Temple's bound as a function of the coupling for a hindered plane rotor

(a) A plane rotor has H = −d²/dθ² + V with V = gP and P = 2 cos θ − cos 2θ, on 2π-periodic functions and in units of its rotational constant. E₀ is its lowest energy among states odd in θ. Enclose E₀ by explicit functions of a small g ≥ 0.
(b) As in (a), with P = cos θ − cos 2θ.
(c) As in (a), with P = cos θ − 2 cos 2θ.

Bounds are rounded outwards (lower ones down, upper ones up). Percentage gaps come from the rounded numbers as printed.

(a) Writing ψ = f(θ) sin θ turns H into −∇² + V on f, where ∇²f = f″ + 2f′ cot θ, with weight sin²θ, and V gains the constant 1. Put c = cos θ ∈ [−1, 1].

At g = 0, φ = 1 has energy 1 and the next level is 4. As
  P + 3 = −2c² + 2c + 4 = (c + 1)(4 − 2c) ≥ 0
the next level stays at or above 4 − 3g. Averaging over the normalized measure, ⟨cⁿ⁺²⟩/⟨cⁿ⟩ = (n + 1)/(n + 4) and odd moments vanish, so ⟨c²⟩ = 1/4, ⟨c⁴⟩ = 1/8, ⟨c⁶⟩ = 5/64 and ⟨c⁸⟩ = 7/128. Then
  ⟨P⟩ = ⟨−2c² + 2c + 1⟩ = −1/2 + 1 = 1/2
  ⟨P²⟩ = ⟨4c⁴ − 8c³ + 4c + 1⟩ = 1/2 + 1 = 3/2
so for g < 6/7, Temple's inequality puts E₀ between η = 1 + g/2 and η − (5/4)g²/(3 − 7g/2).

The state f = (1 + gh)φ with h = c²/4 − 2c/3 − 1/16 has ⟨h⟩ = 0 and cancels the first order, leaving (H − η)f = g²Rφ with R = (P − 1/2)h = −c⁴/2 + 11c³/6 − 13c²/12 − 11c/24 − 1/32. Here
  ⟨h²⟩ = ⟨c⁴/16 − c³/3 + 119c²/288 + c/12 + 1/256⟩ = 1/128 + 119/1152 + 1/256 = 265/2304
  ⟨R⟩ = ⟨−c⁴/2 + 11c³/6 − 13c²/12 − 11c/24 − 1/32⟩ = −1/16 − 13/48 − 1/32 = −35/96
  ⟨hR⟩ = ⟨−c⁶/8 + 19c⁵/24 − 421c⁴/288 + 71c³/144 + 421c²/1152 + 19c/384 + 1/512⟩ = −5/512 − 421/2304 + 421/4608 + 1/512 = −457/4608
  ⟨R²⟩ = ⟨c⁸/4 − 11c⁷/6 + 40c⁶/9 − 253c⁵/72 − 137c⁴/288 + 253c³/288 + 5c²/18 + 11c/384 + 1/1024⟩ = 7/512 + 25/72 − 137/2304 + 5/72 + 1/1024 = 3427/9216
So the squared norm is N = 1 + 265g²/2304, and the form of H − η is q = −35g²/96 − 457g³/4608. With Δ = 3 − 7g/2, Temple's inequality reads (Δq − g⁴⟨R²⟩)/(ΔN − q) ≤ E₀ − η ≤ q/N while ΔN > q, that is
  (−35g²/32 + 501g³/512 − 19g⁴/768)/(3 − 7g/2 + 545g²/768 − 233g³/768) ≤ E₀ − η ≤ (−35g²/96 − 457g³/4608)/(1 + 265g²/2304)
Both sides start with the second-order term −35g²/96.

At three couplings, the last bounds on E₀ and their gap as a share of the second-order term are
g | lower | upper | numerical (uncertified) | size of that term | gap
1/12 | 1.0390753 | 1.0390796 | 1.0390777 | 0.00253 | 0.17%
1/5 | 1.084539 | 1.084694 | 1.084636 | 0.0146 | 1.1%
1/2 | 1.1401 | 1.1494 | 1.1474 | 0.0911 | 10%

(b) At g = 0, φ = 1 has energy 1 and the next level is 4. As
  P + 2 = −2c² + c + 3 = (c + 1)(3 − 2c) ≥ 0
the next level stays at or above 4 − 2g. Averaging over the normalized measure, ⟨cⁿ⁺²⟩/⟨cⁿ⟩ = (n + 1)/(n + 4) and odd moments vanish, so ⟨c²⟩ = 1/4, ⟨c⁴⟩ = 1/8, ⟨c⁶⟩ = 5/64 and ⟨c⁸⟩ = 7/128. Then
  ⟨P⟩ = ⟨−2c² + c + 1⟩ = −1/2 + 1 = 1/2
  ⟨P²⟩ = ⟨4c⁴ − 4c³ − 3c² + 2c + 1⟩ = 1/2 − 3/4 + 1 = 3/4
so for g < 6/5, Temple's inequality puts E₀ between η = 1 + g/2 and η − (1/2)g²/(3 − 5g/2).

The state f = (1 + gh)φ with h = c²/4 − c/3 − 1/16 has ⟨h⟩ = 0 and cancels the first order, leaving (H − η)f = g²Rφ with R = (P − 1/2)h = −c⁴/2 + 11c³/12 − c²/12 − 11c/48 − 1/32. Here
  ⟨h²⟩ = ⟨c⁴/16 − c³/6 + 23c²/288 + c/24 + 1/256⟩ = 1/128 + 23/1152 + 1/256 = 73/2304
  ⟨R⟩ = ⟨−c⁴/2 + 11c³/12 − c²/12 − 11c/48 − 1/32⟩ = −1/16 − 1/48 − 1/32 = −11/96
  ⟨hR⟩ = ⟨−c⁶/8 + 19c⁵/48 − 85c⁴/288 − 25c³/288 + 85c²/1152 + 19c/768 + 1/512⟩ = −5/512 − 85/2304 + 85/4608 + 1/512 = −121/4608
  ⟨R²⟩ = ⟨c⁸/4 − 11c⁷/12 + 133c⁶/144 + 11c⁵/144 − 55c⁴/144 − 11c³/576 + 133c²/2304 + 11c/768 + 1/1024⟩ = 7/512 + 665/9216 − 55/1152 + 133/9216 + 1/1024 = 493/9216
So the squared norm is N = 1 + 73g²/2304, and the form of H − η is q = −11g²/96 − 121g³/4608. With Δ = 3 − 5g/2, Temple's inequality reads (Δq − g⁴⟨R²⟩)/(ΔN − q) ≤ E₀ − η ≤ q/N while ΔN > q, that is
  (−11g²/32 + 319g³/1536 + 7g⁴/576)/(3 − 5g/2 + 161g²/768 − 61g³/1152) ≤ E₀ − η ≤ (−11g²/96 − 121g³/4608)/(1 + 73g²/2304)
Both sides start with the second-order term −11g²/96.

At three couplings, the last bounds on E₀ and their gap as a share of the second-order term are
g | lower | upper | numerical (uncertified) | size of that term | gap
1/9 | 1.0541032 | 1.0541055 | 1.0541044 | 0.00141 | 0.16%
1/3 | 1.152794 | 1.153011 | 1.152925 | 0.0127 | 1.7%
1/2 | 1.21702 | 1.21833 | 1.21789 | 0.0286 | 4.6%

(c) At g = 0, φ = 1 has energy 1 and the next level is 4. As
  P + 3 = −4c² + c + 5 = (c + 1)(5 − 4c) ≥ 0
the next level stays at or above 4 − 3g. Averaging over the normalized measure, ⟨cⁿ⁺²⟩/⟨cⁿ⟩ = (n + 1)/(n + 4) and odd moments vanish, so ⟨c²⟩ = 1/4, ⟨c⁴⟩ = 1/8, ⟨c⁶⟩ = 5/64 and ⟨c⁸⟩ = 7/128. Then
  ⟨P⟩ = ⟨−4c² + c + 2⟩ = −1 + 2 = 1
  ⟨P²⟩ = ⟨16c⁴ − 8c³ − 15c² + 4c + 4⟩ = 2 − 15/4 + 4 = 9/4
so for g < 3/4, Temple's inequality puts E₀ between η = 1 + g and η − (5/4)g²/(3 − 4g).

The state f = (1 + gh)φ with h = c²/2 − c/3 − 1/8 has ⟨h⟩ = 0 and cancels the first order, leaving (H − η)f = g²Rφ with R = (P − 1)h = −2c⁴ + 11c³/6 + 2c²/3 − 11c/24 − 1/8. Here
  ⟨h²⟩ = ⟨c⁴/4 − c³/3 − c²/72 + c/12 + 1/64⟩ = 1/32 − 1/288 + 1/64 = 25/576
  ⟨R⟩ = ⟨−2c⁴ + 11c³/6 + 2c²/3 − 11c/24 − 1/8⟩ = −1/4 + 1/6 − 1/8 = −5/24
  ⟨hR⟩ = ⟨−c⁶ + 19c⁵/12 − c⁴/36 − 49c³/72 + c²/144 + 19c/192 + 1/64⟩ = −5/64 − 1/288 + 1/576 + 1/64 = −37/576
  ⟨R²⟩ = ⟨4c⁸ − 22c⁷/3 + 25c⁶/36 + 77c⁵/18 − 53c⁴/72 − 77c³/72 + 25c²/576 + 11c/96 + 1/64⟩ = 7/32 + 125/2304 − 53/576 + 25/2304 + 1/64 = 239/1152
So the squared norm is N = 1 + 25g²/576, and the form of H − η is q = −5g²/24 − 37g³/576. With Δ = 3 − 4g, Temple's inequality reads (Δq − g⁴⟨R²⟩)/(ΔN − q) ≤ E₀ − η ≤ q/N while ΔN > q, that is
  (−5g²/8 + 41g³/64 + 19g⁴/384)/(3 − 4g + 65g²/192 − 7g³/64) ≤ E₀ − η ≤ (−5g²/24 − 37g³/576)/(1 + 25g²/576)
Both sides start with the second-order term −5g²/24.

At three couplings, the last bounds on E₀ and their gap as a share of the second-order term are
g | lower | upper | numerical (uncertified) | size of that term | gap
1/14 | 1.0703409 | 1.0703425 | 1.0703418 | 0.00106 | 0.15%
1/5 | 1.191053 | 1.191169 | 1.191123 | 0.00833 | 1.4%
1/3 | 1.30680 | 1.30793 | 1.30758 | 0.0231 | 4.9%